Building a superpotential for a well behind a barrier in two dimensions, one function at a time

In the continuum in two dimensions, H = −∇² + V(r) (ħ = 1, mass ½), with V(r) = 4(r² − 2)e^(−r²/2). Bound the lowest level E with m = 0 by factorizing H. Errors are relative to the binding energy.

Bounds are rounded outwards (lower ones down, upper ones up). Errors come from the printed numbers, unless stated otherwise.

For m = 0 and any φ(r), let A = d/dr − 1/(2r) + φ. On reduced radial functions H = A†A + L, where L = V + φ′ + φ/r − φ², so E ≥ inf L (Barta), as A†A ≥ 0. If the solution of Au = 0 has a finite norm and energy, it gives the upper bound ⟨L⟩. Maximizing inf L is a convex problem. Of 27 candidate terms, each step adds the one that does best and can be rounded and proved in interval arithmetic, with near ties going to the shorter formula. A few of the others, picked by rank, are compared with it, using unrounded and uncertified optima. The tables give each step's bounds, L at a few radii, and the time to round and prove the lower bound. Errors are measured from the middle of the node count's interval.

1. Alone, r e^(−0.25r²) leaves an error of 2.0%. Using r e^(−0.5r) instead would make it 5.2 times as large, and using r/(4 + r²) instead would make it 6.0 times as large. With φ = 2.42r e^(−0.25r²), L = 4.84e^(−0.25r²) − 1.21r²e^(−0.25r²) − 8e^(−0.5r²) − 1.8564r²e^(−0.5r²) ≥ −3.217, tightest at r ≈ 0.66.
2. Adding r/√(4 + r²) removes 97% of the error. That gain would be 60% as large with r e^(−r²), under 1% with 1/√r and under 1% with a constant. With φ = 1.85r e^(−0.25r²) + 1.144r/√(4 + r²), L = 2.288/√(4 + r²) − 1.308736r²/(4 + r²) − 1.144r²/(4 + r²)^(3/2) + 3.7e^(−0.25r²) − 0.925r²e^(−0.25r²) − 4.2328r²e^(−0.25r²)/√(4 + r²) − 8e^(−0.5r²) + 0.5775r²e^(−0.5r²) ≥ −3.1561, tightest at r ≈ 0.31 and 1.1. Here u = √r exp(3.7e^(−0.25r²) − 1.144√(4 + r²)).
3. Adding r/(4 + r²) removes 14% of the error. That gain would be 91% as large with r e^(−r²), under 1% with 1/√r and under 1% with a constant. With φ = 1.8r e^(−0.25r²) + 1.13r/√(4 + r²) + 0.23r/(4 + r²), L = 2.26/√(4 + r²) + 0.46/(4 + r²) − 1.2769r²/(4 + r²) − 1.6498r²/(4 + r²)^(3/2) − 0.5129r²/(4 + r²)² + 3.6e^(−0.25r²) − 0.9r²e^(−0.25r²) − 4.068r²e^(−0.25r²)/√(4 + r²) − 0.828r²e^(−0.25r²)/(4 + r²) − 8e^(−0.5r²) + 0.76r²e^(−0.5r²) ≥ −3.1558, tightest at r ≈ 0.47 and 1.2.
4. Adding r e^(−r²) removes 69% of the error. That gain would be 52% as large with r/√(1 + r²). With φ = 0.26r e^(−0.25r²) − 1.77r/√(4 + r²) + 13.17r/(4 + r²) − 0.2447r e^(−r²), φ′ = 0.13(2 − r²)e^(−0.25r²) − 7.08/(4 + r²)^(3/2) − 13.17(2 + r)(r − 2)/(4 + r²)² + 0.2447(2r² − 1)e^(−r²) and L ≥ −3.1545, tightest at r ≈ 0.40 and 1.3.

A validated node count gives −3.153926 < E < −3.153925.
step | lower | error | upper | error | L(0.05) | L(0.27) | L(0.57) | L(0.99) | L(2) | time
1 | −3.217 | 2.0% | u ∉ L² | – | −3.161 | −3.178 | −3.213 | −3.155 | −2.088 | 10 ms
2 | −3.1561 | 0.069% | −3.15370 | 0.0071% | −3.1560 | −3.1561 | −3.1559 | −3.1559 | −3.020 | 50 ms
3 | −3.1558 | 0.059% | −3.15374 | 0.0059% | −3.1550 | −3.1555 | −3.1557 | −3.1551 | −3.046 | 70 ms
4 | −3.1545 | 0.018% | u ∉ L² | – | −3.15440 | −3.15446 | −3.15445 | −3.15445 | −3.1257 | 0.2 s

Refitting without one term multiplies the final unrounded error by 27 (r e^(−0.25r²)), 2.4 (r/√(4 + r²)), 3.4 (r/(4 + r²)) and 3.3 (r e^(−r²)). At step 4 the dual optimum (uncertified), the lowest-energy distribution that these terms can't rule out, puts probabilities 0.796, 0.003 and 0.201 at r ≈ 0.486, 0.998 and 1.27. Its ⟨r⟩ ≈ 0.645 and ⟨V⟩ ≈ −5.14 compare with the true 0.628 and −5.13.